Relaxation rate of a birth–death process with self-repressed production

A count n = 0, 1, 2, … rises by one at rate b(n) = 20/(n + 3) (self-repressed production) and falls by one at rate d(n) = 0.02n(n − 1)(n − 2) + 2 min(n, 3) (three-body loss + service). Bound the generator's gap Δ, with no cut-off on n.

Bounds are rounded outwards (lower ones down, upper ones up), and the constant B in Hardy's inequality is rounded up. Percentages come from the printed bounds.

For any observable f, the differences f(n+1) − f(n) decay under a tridiagonal matrix whose row n is −d(n), a(n) = b(n) + d(n+1), −b(n+1). Constants drop out, so its lowest level is Δ. A positive trial vector with successive ratios v(n) gives Chen's Barta-type bound Δ ≥ inf κ(n), κ = a(n) − d(n)/v(n−1) − b(n+1)v(n).
With v = 1, κ = (3n⁴ + 18n³ + 15n² − 36n + 1000)/[50(n + 3)(n + 4)] for n ≥ 3, and runs 11/3, 3, 209/75, 439/525, 377/350, 133/90, …. Its least value is at n = 3, so Δ ≥ 439/525.
With v = 7/5, κ = (2n⁵ + 29n⁴ + 112n³ + 661n² + 1196n + 5800)/[350(n + 3)(n + 4)] for n ≥ 3, and runs 5/3, 69/35, 2.60, 757/525, 27/14, 2.65, …. Its least value is at n = 3, so Δ ≥ 757/525.

From π(n+1)/π(n) = b(n)/d(n+1), the equilibrium π runs 0.075, 0.249, 0.311, 0.203, 0.105, 0.042, 0.012, 0.0027, …, with median 2. Hardy's inequality gives Δ ≥ 1/(4B), where B is the largest product of a tail's probability and the resistance Σ1/(πb) between it and the median. From the unrounded π, the largest on each side are 0.3237 × 0.8033 for n ≤ 1 and 0.1617 × 2.278 for n ≥ 4. So Δ ≥ 1/(4 × 0.369) ≥ 0.677.

To force κ ≥ x, take p(n) = b(n+1)v(n) from the pivots p(n) = a(n) − x − b(n)d(n)/p(n−1):
n | b | d | a | p at x = 2.13, rounded down | at 2.14, up
0 | 20/3 | 0 | 26/3 | 6.536 | 6.527
1 | 5 | 2 | 9 | 5.34 | 5.328
2 | 4 | 4 | 10.12 | 4.993 | 4.977
3 | 10/3 | 6.12 | 736/75 | 3.597 | 3.575
4 | 20/7 | 6.48 | 352/35 | 2.779 | 2.739
5 | 2.5 | 7.2 | 10.9 | 2.292 | 2.189
6 | 20/9 | 8.4 | 559/45 | 2.147 | 1.755
7 | 2 | 10.2 | 14.72 | – | 0.9561
8 | 20/11 | 12.72 | 4922/275 | – | −8.43
As p(6) ≥ b(7), continue with v = 1. Then κ(7 + j) − 2.13 ≥ (6j⁴ + 204j³ + 2337j² + 9399j + 6290)/[100(j + 10)(j + 11)] ≥ 0, so Δ ≥ 2.13. The pivot −8.43 shows that a finite block has a level at or below 2.14, so Δ ≤ 2.14.

The same two tests, with x optimized:
pivots kept | tail v | Δ ≥ | Δ ≤ | width over the best upper bound | seconds
2 | 13/9 | 1.449 | 5.67 | 197% | 0.1
3 | 13/9 | 1.449 | 4.13 | 125% | 0.1
5 | 7/6 | 2.098 | 2.55 | 21% | 0.1
6 | 51/50 | 2.1328 | 2.28 | 6.9% | 0.1
8 | 1 | 2.13655 | 2.1425 | 0.28% | 0.1
9 | 1 | 2.13723 | 2.13788 | 0.030% | 0.1
11 | 1 | 2.13733 | 2.13734 | <0.001% | 0.1

So 2.13733 ≤ Δ ≤ 2.13734, a width of under 0.001% of the upper bound. Hardy reaches 32% of that bound, and v = 7/5 reaches 67%. The test function n has ⟨b⟩/Var n ≈ 4.10/1.78, about 1.08 times that bound (uncertified).